Bounds on BH₃⁶⁺ (centred triangle, R = 2 bohr) carried over from other molecules

Two electrons move in the continuum around fixed nuclei: H(1), H(2) and H(3) form an equilateral triangle, at a distance R from B at its centre, where R = 2. In atomic units Ĥ = h₁ + h₂ + 1/r₁₂, with h = −∇²/2 − 5/r_B − 1/r_H(1) − 1/r_H(2) − 1/r_H(3). Energies omit the nuclear repulsion, 3·5/2 + 3·1/3.464 ≈ 8.366. The point group is D3h, with B at (0, 0, 0), H(1) at (2.00, 0, 0), H(2) at (−1.00, 1.73, 0) and H(3) at (−1.00, −1.73, 0). How well do certified results for other charges and sizes bound the energy E of its lowest singlet and triplet, with no new integral?

Bounds are rounded outwards (lower ones down, upper ones up), with L/κ and its weighted sum rounded down and the cost of missing charge up. Percentages come from the printed numbers.

Let another molecule have the certified lower bound L, and fit on some of these centres when enlarged κ times. Scaling gives κT − ΣZ/r + 1/r₁₂ ≥ L/κ with its charges Z, where T is the kinetic energy. Averaging over equivalent placings shares those charges out. From a library of solved molecules of comparable charge and size, a linear program picks some, with weights w that use no more repulsion than Ĥ has (Σw ≤ 1), and leave a share t = 1 − Σwκ ≥ 0 of T. If charges totalling z are missing once w is rounded down, they and tT are bounded like a hydrogenic atom, which costs z²/t for singlets and 5z²/(8t) for triplets. Then E is at least Σ wL/κ less that cost. Each row names a molecule, its charges and the centres that it is put on, and κ is the first two centres' distance here over that in the molecule (rounded up if irrational). The linear program is run with molecules of up to two, three and then four centres, and a run is left out if it closes under a tenth of the remaining gap to the direct upper bound below.

singlets of diatomics | L | κ | Z at B | Z at H(1) | L/κ | w
BeLi⁵⁺ (4, 3) on B, H(1) | −16.063 | 2/2.5 = 0.8 | 4 | 1 | −20.079 | 0.6
BHe⁵⁺ (5, 2) on B, H(1) | −24.034 | 2/2 = 1 | 5 | 2/3 | −24.034 | 0.2
OBe¹⁰⁺ (8, 4) on B, H(1) | −65.566 | 2/1.25 = 1.6 | 8 | 4/3 | −40.979 | 0.2
weighted sum |  | 1 | 5 | 1 | −25.0500 | 1

No charge is missing, so E ≥ −25.0500.

singlets of up to four centres | L | κ | Z at B | Z at H(1) | L/κ | w
BH₂⁵⁺ (1, 5, 1) on H(1), B, H(2) | −24.032 | 2/2 = 1 | 5 | 2/3 | −24.032 | 0.2
OBe¹⁰⁺ (8, 4) on B, H(1) | −65.566 | 2/1.25 = 1.6 | 8 | 4/3 | −40.979 | 0.2
BeH₃⁵⁺ (4, 1, 1, 1) on B, H(1), H(2), H(3) | −16.056 | 2/2.5 = 0.8 | 4 | 1 | −20.070 | 0.6
weighted sum |  | 1 | 5 | 1 | −25.0442 | 1

No charge is missing, so E ≥ −25.0442. From above, the library's best singlet trial function for this shape, that of BeH₃⁵⁺ (4, 1, 1, 1) on B, H(1), H(2), H(3), with κ = 0.8, has T ≤ 13.656, 1/r₁₂ ≤ 2.191 and Σ1/r ≥ 7.375 at B and 0.800 at H(1)/H(2)/H(3), so E ≤ 13.656/0.8² + (2.191 − 5·7.375 − 3·0.800)/0.8 ≤ −25.017.

triplets of diatomics | L | κ | Z at B | Z at H(1) | L/κ | w
LiHe³⁺ (3, 2) on B, H(1) | −7.841 | 2/3 = 2/3 | 3 | 2/3 | −11.762 | 0.2
BeHe⁴⁺ (4, 2) on B, H(1) | −11.689 | 2/3 = 2/3 | 4 | 2/3 | −17.534 | 0.1
BeLi⁵⁺ (4, 3) on B, H(1) | −14.909 | 2/2.5 = 0.8 | 4 | 1 | −18.637 | 0.4
OBe¹⁰⁺ (8, 4) on B, H(1) | −49.039 | 2/1.25 = 1.6 | 8 | 4/3 | −30.650 | 0.3
weighted sum |  | 1 | 5 | 1 | −20.7556 | 1

No charge is missing, so E ≥ −20.7556.

triplets of up to three centres | L | κ | Z at B | Z at H(1) | L/κ | w
BHe₂⁷⁺ (2, 5, 2) on H(1), B, H(2) | −20.864 | 2/1.5 = 4/3 | 5 | 4/3 | −15.648 | 0.375
BHe⁵⁺ (5, 2) on B, H(1) | −17.010 | 2/2.5 = 0.8 | 5 | 2/3 | −21.263 | 0.375
BLi⁶⁺ (5, 3) on B, H(1) | −19.815 | 2/2.5 = 0.8 | 5 | 1 | −24.769 | 0.25
weighted sum |  | 1 | 5 | 1 | −20.0339 | 1

No charge is missing, so E ≥ −20.0339.

triplets of up to four centres | L | κ | Z at B | Z at H(1) | L/κ | w
BeH₃⁵⁺ (4, 1, 1, 1) on B, H(1), H(2), H(3) | −11.735 | 2/2.5 = 0.8 | 4 | 1 | −14.669 | 1
weighted sum |  | 0.8 | 4 | 1 | −14.6690 | 1

With z = 1 and t = 0.2, E ≥ −14.6690 − 3.1250 = −17.7940. From above, the library's best triplet trial function for this shape, that of BeH₃⁵⁺ (4, 1, 1, 1) on B, H(1), H(2), H(3), with κ = 0.8, has T ≤ 9.308, 1/r₁₂ ≤ 0.640 and Σ1/r ≥ 4.786 at B and 0.844 at H(1)/H(2)/H(3), so E ≤ 9.308/0.8² + (0.640 − 5·4.786 − 3·0.844)/0.8 ≤ −17.733.

Solving this system directly shows the losses. In brackets is each bound's distance from the direct upper bound, relative to the ionization energy (the ion's ground energy, from a separate trial function, less this level's upper bound: −14.000 + 25.031 = 11.031 for ¹A₁′, −14.000 + 17.758 = 3.758 for ³A₁′):

spin | direct enclosure | direct, without electron repulsion | carried lower bounds | carried upper bound
singlet | [−25.0310783, −25.0310488] | −28.004 (27%) | −25.0500 (0.17%), −25.0442 (0.12%) | −25.017 (0.13%)
triplet | [−17.758366, −17.758227] | −18.683 (25%) | −20.7556 (80%), −20.0339 (61%), −17.7940 (0.95%) | −17.733 (0.67%)

The carried bounds alone put the triplet at least 7.2230 above the singlet.